The total spin of the ground state of a Heisenberg magnet on a graph of nine sites and nine bonds

Site i has spin sᵢ and spin vector Sᵢ (ħ = 1). How large can the total spin of a ground state be, and how much does a larger spin cost?
  H = S₁·S₂ + S₂·S₃ + S₂·S₄ + S₃·S₅ + S₄·S₆ + S₅·S₇ + S₆·S₇ + S₆·S₈ + S₇·S₉, with all spins 1/2

First take 2a + 2b − 2c − d, where a = (1,2)(3,5)(4,6)(7,9), b = (2,4)(3,5)(6,8)(7,9), c = (1,2)(3,5)(6,8)(7,9), d = (1,9)(2,3)(5,7)(6,8) are products of singlets (↑↓ − ↓↑)/√2, with the free spin up. Between two of them, Sᵢ·Sⱼ is −3/4 or 3/4 times the overlap if their bonds link i to j in an odd or even number of steps, and otherwise 0. So
  ⟨a|H|a⟩ = (3/4)(−1 − 1 − 1 − 1) = −3
  ⟨a|b⟩ = 1/4, ⟨a|H|b⟩ = (3/16)(−1 − 1 − 1 − 1 − 1 − 1) = −9/8
  ⟨a|c⟩ = −1/2, ⟨a|H|c⟩ = (−3/8)(−1 − 1 − 1 − 1 − 1) = 15/8
  ⟨a|d⟩ = −1/8, ⟨a|H|d⟩ = (−3/32)(−1 − 1 − 1 − 1 − 1 − 1 − 1) = 21/32
  ⟨b|H|b⟩ = (3/4)(−1 − 1 − 1 − 1) = −3
  ⟨b|c⟩ = −1/2, ⟨b|H|c⟩ = (−3/8)(−1 − 1 − 1 − 1 − 1) = 15/8
  ⟨b|d⟩ = −1/8, ⟨b|H|d⟩ = (−3/32)(−1 − 1 − 1 − 1 − 1 − 1 − 1) = 21/32
  ⟨c|H|c⟩ = (3/4)(−1 − 1 − 1 − 1) = −3
  ⟨c|d⟩ = 1/4, ⟨c|H|d⟩ = (3/16)(−1 − 1 − 1 − 1 − 1 − 1) = −9/8
  ⟨d|H|d⟩ = (3/4)(−1 − 1 − 1) = −9/4
and ⟨H⟩ = [4·(−3) + 8·(−9/8) − 8·(15/8) − 4·(21/32) + 4·(−3) − 8·(15/8) − 4·(21/32) + 4·(−3) + 4·(−9/8) − 9/4]/[4 + 8·(1/4) − 8·(−1/2) − 4·(−1/8) + 4 − 8·(−1/2) − 4·(−1/8) + 4 + 4·(1/4) + 1] = −3.48.

Two groups of sites whose spins add up to p and q have, at total spin S, a scalar product of at least [S(S+1) − p(p+1) − q(q+1)]/2. When a block's field μ equals one of its allowed values of S, S(S+1)/2 − μS is least there. A multiplet of spin 5/2 or more has a member with Σᵢ Sᵢᶻ ≥ 5/2. On it, write H as the sum of the left sides in
  −S₁ᶻ ≥ −1/2
  −S₈ᶻ ≥ −1/2
  −S₉ᶻ ≥ −1/2
  S₂·S₄ − (S₂ + S₄)ᶻ ≥ (2 − 2·(3/4))/2 − 1 = −3/4
  S₃·S₅ − (S₃ + S₅)ᶻ ≥ −3/4
  S₆·S₇ − (S₆ + S₇)ᶻ ≥ −3/4
  S₂·(S₁ + S₃) − (3/2)(S₁ + S₂ + S₃)ᶻ ≥ (15/4 − 3/4 − 2)/2 − 9/4 = −7/4
  S₆·(S₄ + S₈) − (3/2)(S₄ + S₆ + S₈)ᶻ ≥ −7/4
  S₇·(S₅ + S₉) − (3/2)(S₅ + S₇ + S₉)ᶻ ≥ −7/4
  (5/2)Σᵢ Sᵢᶻ ≥ 25/4
The shared terms add up: −1 − 1·(3/2) + 5/2 = 0 for S₁ᶻ, S₈ᶻ, S₉ᶻ, S₂ᶻ, S₄ᶻ, S₃ᶻ, S₅ᶻ, S₆ᶻ, S₇ᶻ. So its energy is at least −11/4 = −2.75.

Every ground state therefore has spin at most 3/2, and reaching spin 5/2 costs at least −11/4 + 87/25 = 0.73. Numerically (uncertified) the two energies are −3.793 and −2.192, so that is 46% of the true cost.